The best order of 8 unequal ions in a linear harmonic trap

8 classical particles move on the x axis: 6 of kind A (charge q = 3, trap energy 1.5x² − 0.3x) and 2 of kind B (charge q = 4, trap energy 2x²). A pair at distance r adds qq′/r. Find the order in the ground state, and enclose its energy E₀.

Bounds, including the cost of other orders, are rounded outwards (lower ones down, upper ones up), and the closest rival's energy down and its slack up. Percentages come from the printed bounds.

In a fixed order each pair energy is convex in x′ − x, so it lies above its tangent at trial positions, a constant force qq′/r². The particles then decouple. With G the net force on one from the others and the linear term, minimizing kx²/2 − Gx, where k = q, gives E ≥ E_trial − Σ (kx − G)²/(2k) for that whole order. Take ABBAAAAA at −3.61, −2.33, −1.14, −0.13, 0.77, 1.69, 2.67, 3.83. For each later particle, a row gives the distance, the pair energy and the force on that particle.
A₁ | 1.28, 9.375, 7.324 | 2.47, 4.8583, 1.967 | 3.48, 2.5862, 0.743 | 4.38, 2.0548, 0.469 | 5.3, 1.6981, 0.32 | 6.28, 1.4331, 0.228 | 7.44, 1.2097, 0.163
B₂ | 1.19, 13.4454, 11.299 | 2.2, 5.4545, 2.479 | 3.1, 3.871, 1.249 | 4.02, 2.9851, 0.743 | 5, 2.4, 0.48 | 6.16, 1.9481, 0.316
B₃ | 1.01, 11.8812, 11.764 | 1.91, 6.2827, 3.289 | 2.83, 4.2403, 1.498 | 3.81, 3.1496, 0.827 | 4.97, 2.4145, 0.486
A₄ | 0.9, 10, 11.111 | 1.82, 4.9451, 2.717 | 2.8, 3.2143, 1.148 | 3.96, 2.2727, 0.574
A₅ | 0.92, 9.7826, 10.633 | 1.9, 4.7368, 2.493 | 3.06, 2.9412, 0.961
A₆ | 0.98, 9.1837, 9.371 | 2.14, 4.2056, 1.965
A₇ | 1.16, 7.7586, 6.688
particle | G | kx | slack
A₁ | −10.914 | −10.83 | 0.0012
B₂ | −9.242 | −9.32 | 0.00076
B₃ | −4.598 | −4.56 | 0.00018
A₄ | −0.264 | −0.39 | 0.0026
A₅ | 2.331 | 2.31 | 7.4×10⁻⁵
A₆ | 4.875 | 5.07 | 0.0063
A₇ | 8.159 | 8.01 | 0.0037
A₈ | 11.453 | 11.49 | 0.00023
The rows' pair energies sum to 23.2152 + 30.1041 + 27.9683 + 20.4321 + 17.4606 + 13.3893 + 7.7586, and the trap adds 69.3347. The minimum for ABBAAAAA is therefore in [209.647, 209.663].

trial for ABBAAAAA | lower | upper | gap/E₀
equal spacing 1.1 from −3.65, matched to the equilibrium | 196 | 213 | 8.1%
equilibrium rounded to 0.1 | 209.16 | 209.71 | 0.26%
equilibrium rounded to 0.01 | 209.647 | 209.663 | 0.0076%
equilibrium rounded to 0.001 | 209.661918 | 209.661990 | 3.4×10⁻⁵%

The closest rival, BBAAAAAA, taken at −3.413, −2.064, −1.006, −0.103, 0.787, 1.701, 2.684, 3.839, has the unbalanced forces 0.003, 0.008, 0.0001, −0.003, 0.017, −0.014, −0.009, −0.0002, so it can't go below its energy less its slack, 209.797 − 0.001 = 209.796. Certifying all 28 orders at their equilibria, in interval arithmetic, took 0.04 s. The table has the lowest 14 and the highest two.
rank | order | spacings | E, at least
1 | ABBAAAAA | 1.29, 1.19, 1.01, 0.90, 0.92, 0.99, 1.16 | 209.661983
2 | BBAAAAAA | 1.35, 1.06, 0.90, 0.89, 0.91, 0.98, 1.16 | 209.797
3 | BABAAAAA | 1.23, 1.07, 1.01, 0.90, 0.92, 0.98, 1.16 | 209.854
4 | ABABAAAA | 1.28, 1.08, 1.01, 1.00, 0.92, 0.99, 1.16 | 209.862
5 | AABBAAAA | 1.16, 1.10, 1.12, 1.00, 0.92, 0.99, 1.16 | 209.929
6 | BAABAAAA | 1.23, 0.97, 1.01, 1.00, 0.92, 0.99, 1.16 | 210.080
7 | ABAABAAA | 1.28, 1.08, 0.91, 0.99, 1.03, 0.99, 1.16 | 210.223
8 | AABABAAA | 1.16, 1.09, 1.02, 1.00, 1.03, 1.00, 1.16 | 210.263
9 | BAAABAAA | 1.22, 0.96, 0.91, 0.99, 1.02, 0.99, 1.16 | 210.448
10 | AAABBAAA | 1.16, 0.99, 1.02, 1.10, 1.03, 1.00, 1.16 | 210.489
11 | ABAAABAA | 1.28, 1.08, 0.91, 0.89, 1.00, 1.10, 1.17 | 210.74
12 | AABAABAA | 1.16, 1.09, 1.01, 0.90, 1.01, 1.10, 1.17 | 210.77
13 | BAAAABAA | 1.22, 0.96, 0.90, 0.89, 1.00, 1.10, 1.17 | 210.96
14 | AAABABAA | 1.16, 0.99, 1.01, 1.00, 1.01, 1.11, 1.17 | 210.97
27 | AAAAABAB | 1.15, 0.98, 0.91, 0.89, 0.99, 1.07, 1.21 | 213.58
28 | AAAAAABB | 1.15, 0.98, 0.91, 0.88, 0.89, 1.03, 1.33 | 214.26
The first equilibrium's energy is at most 209.661984. So 209.661983 ≤ E₀ ≤ 209.661984, and the ground state is ABBAAAAA. Any other order costs at least 0.13 more, about 0.062% of E₀.